Weighted clusters for the transverse-field Ising ferromagnet on the square lattice, h = 3

Spins 1/2 with Pauli matrices X, Y, Z sit on the infinite square lattice. Its 2D cell has one site (A), and A(1,0) is A shifted by (1,0) cells. Each cell's two bonds are equivalent, with J = −1: A–A(1,0), A–A(0,1).
H = Σ J ZᵢZⱼ − h Σ Xᵢ counts each bond once, with h = 3. Bound the ground-state energy per site, e.

Bounds are rounded outwards (lower ones down, upper ones up), and a tiny safety margin can shift even round values. Unless stated otherwise, gaps and percentages come from the printed numbers.

Let z be the mean of ⟨ZZ⟩ over the bonds and x that of ⟨X⟩ over the sites. Then e = −2z − 3x. A site's X term anticommutes with its half of its bonds, of norm 2. Their squares add, so e ≥ −√(3² + 2²) ≥ −3.6056.

Any state bounds e from above. These repeat a unit along the given cell vectors, perhaps with commuting or disjoint gates on top, so that interval arithmetic can evaluate them on the infinite lattice.
optimized unit | repeated by | e ≤
one unentangled spin | (1,0) (0,1) | −3.125 + 10⁻⁶
one spin with 2 commuting gates exp(−iθSᶻSᶻ), one a bond, in local axes | (1,0) (0,1) | −3.1802
one 16-site cluster | (4,0) (0,4) | −3.1685
one 16-site cluster joined by three 4-site gates | (4,0) (0,4) | −3.1893

For Anderson's cluster bound, spread one cell's total couplings, −2 for z and −3 for x, over the matching terms in a cluster, to make an operator W. Averaged over its symmetry copies, ⟨W⟩ = e in the ground state, so e ≥ λ for its lowest eigenvalue λ. The weights can be tuned, and other terms added with weights that cancel over equivalent places, since neither changes that average. These are six of 37 clusters tried with tuned weights, each the best trade-off of bound and simplicity in its size range, except IV, picked as a weaker contrast:
I, A with its four neighbours: A, A(1,0), A(−1,0), A(0,1), A(0,−1)
II, a square with two of its eight neighbours and one further site: A, A(1,0), A(1,1), A(0,1), A(−1,1), A(0,2), A(−1,2)
III, A with its four neighbours and four further sites: A, A(1,0), A(−1,0), A(0,1), A(0,−1), A(1,1), A(1,−1), A(−1,1), A(−1,−1)
IV, a bond with four of its six neighbours and four further sites: A, A(1,0), A(0,1), A(0,−1), A(1,1), A(1,−1), A(−1,1), A(−1,−1), A(2,1), A(2,−1)
V, A with its four neighbours and six further sites: A, A(−1,0), A(1,0), A(0,1), A(0,−1), A(−1,1), A(−1,−1), A(1,1), A(1,−1), A(0,2), A(0,−2)
VI, A with its four neighbours and eight further sites: A, A(1,0), A(−1,0), A(0,1), A(0,−1), A(1,1), A(1,−1), A(−1,1), A(−1,−1), A(2,0), A(−2,0), A(0,2), A(0,−2)

The table has certified lower bounds on e, with the number of free weights in brackets. The gap is from a row's best bound to the best trial state's energy, relative to that energy's magnitude, 3.1893.
cluster | sites | bonds | equal weights | tuned weights | added pair terms | added three-site terms | gap | seconds
I | 5 | 4 | −3.4436 | −3.3002 (1) | none free | none free | 3.5% | <0.1
II | 7 | 8 | −3.3373 | −3.2750 (3) | −3.2611 (11) | −3.2609 (37) | 2.2% | 0.5
III | 9 | 12 | −3.2991 | −3.2546 (3) | −3.2457 (11) | −3.2456 (47) | 1.8% | 1
IV | 10 | 11 | −3.3557 | −3.2664 (5) | −3.2501 (26) | −3.2492 (137) | 1.9% | 31
V | 11 | 14 | −3.3183 | −3.2399 (8) | −3.2255 (40) | not run | 1.1% | 6
VI | 13 | 16 | −3.3340 | −3.2302 (5) | −3.2212 (27) | not run | 1.0% | 15
On VI, tuned weights close 72% of the gap from −3.3340 and added pair terms 6.2%.

Number the sites of V from 1 to 11. Each row's terms share its weight evenly.
for | terms | equal weight | mean in a ground state of that W | tuned weight
z | 1–2, 1–3 | −2/7 | 0.447 | −0.5
z | 1–4, 1–5 | −2/7 | 0.459 | −0.7
z | 2–6, 2–7, 3–8, 3–9 | −4/7 | 0.378 | −0.2
z | 4–6, 4–8, 5–7, 5–9 | −4/7 | 0.386 | −0.4
z | 4–10, 5–11 | −2/7 | 0.304 | −0.2
x | 1 | −3/11 | 0.733 | −1.1
x | 2, 3 | −6/11 | 0.812 | −0.5
x | 4, 5 | −6/11 | 0.778 | −1
x | 6, 7, 8, 9 | −12/11 | 0.872 | −0.3
x | 10, 11 | −6/11 | 0.948 | −0.1
Equal weights let x be 0.733 on site 1 but 0.948 on the equivalent site 10. Tuning gives these two terms the weights −1.1 and −0.050, and both means become 0.860 in a mixture of the tuned W's lowest states. With these rounded weights, interval Cholesky factorization proves W ≥ −3.2409, so e ≥ −3.2409. The table's −3.2399 comes from a separate certificate, with the weights tuned to seven decimals.

That optimum still tells apart operators that the lattice makes equivalent. Added terms equalize the sets (a), (b) and (c) in turn, each the best of up to four tried, using eight of the 32 further free weights.
set | added terms | mean just before its turn | weight
(a) | Z₁Z₈, Z₁Z₉, Z₁Z₆, Z₁Z₇ | 0.239 | −0.1
(a) | Z₂Z₄, Z₂Z₅, Z₃Z₄, Z₃Z₅ | 0.267 | 0
(a) | Z₆Z₁₀, Z₇Z₁₁, Z₈Z₁₀, Z₉Z₁₁ | 0.335 | 0.1
(b) | Z₁Z₁₀, Z₁Z₁₁ | 0.232 | −0.07
(b) | Z₂Z₃ | 0.308 | 0.04
(b) | Z₄Z₅ | 0.246 | −0.05
(b) | Z₆Z₇, Z₈Z₉ | 0.292 | 0.03
(b) | Z₆Z₈, Z₇Z₉ | 0.329 | 0.05
(c) | Z₂Z₈, Z₂Z₉, Z₃Z₆, Z₃Z₇ | 0.289 | 0.06
(c) | Z₂Z₁₀, Z₂Z₁₁, Z₃Z₁₀, Z₃Z₁₁ | 0.291 | 0.07
(c) | Z₄Z₉, Z₅Z₈, Z₅Z₆, Z₄Z₇ | 0.262 | −0.13
The ten earlier weights are now −0.42, −0.72, 0.03, −0.6, −0.29, −1.15, −0.01, −1.59, −0.2, −0.05. With this rounding, W ≥ −3.2277, so e ≥ −3.2277, a gain of 0.0132. With unrounded weights, the three steps bring 42%, 38% and 20% of the gain. The table's −3.2255 comes from a separate certificate, with all 40 free weights tuned to seven decimals.

The best lower bound is the table's entry for VI with added pair terms, whose certificate isn't printed. So −3.2212 ≤ e ≤ −3.1893, which is 0.0643 to 0.0962 below the unentangled state's −3.125. Quantum Monte Carlo on 900 sites at temperature 1/10 gives an uncertified −3.1956 ± 0.0009, 80% of the way from the lower bound to the upper.
uncertified mean | optimum of cluster VI | best trial state | difference × coefficient in e
z | 0.3192 | 0.3254 | −0.0124
x | 0.8609 | 0.8461 | 0.0444
The last column adds up to 0.0320, which differs from cluster VI's gap of 0.0319 owing to rounding.

Retuning cluster V, without added terms, at other values of h gives these bounds, beside its uncertified means:
h | e ≥ | z | x
0 | −2.0001 | 1.00 | 0.00
1 | −2.1260 | 0.94 | 0.25
2 | −2.5187 | 0.71 | 0.55
4 | −4.1544 | 0.18 | 0.95
5 | −5.1158 | 0.13 | 0.97
7 | −7.0782 | 0.08 | 0.99
Used as a trial state at another h, the original ground state has energy e + (−x)(h − 3), which can't be below that row's bound. Since e ≤ −3.1893, h = 5 gives x ≤ (−5.1158 + 3.1893)/(−2) ≤ 0.964 and h = 2 gives x ≥ (−2.5187 + 3.1893)/1 ≥ 0.670.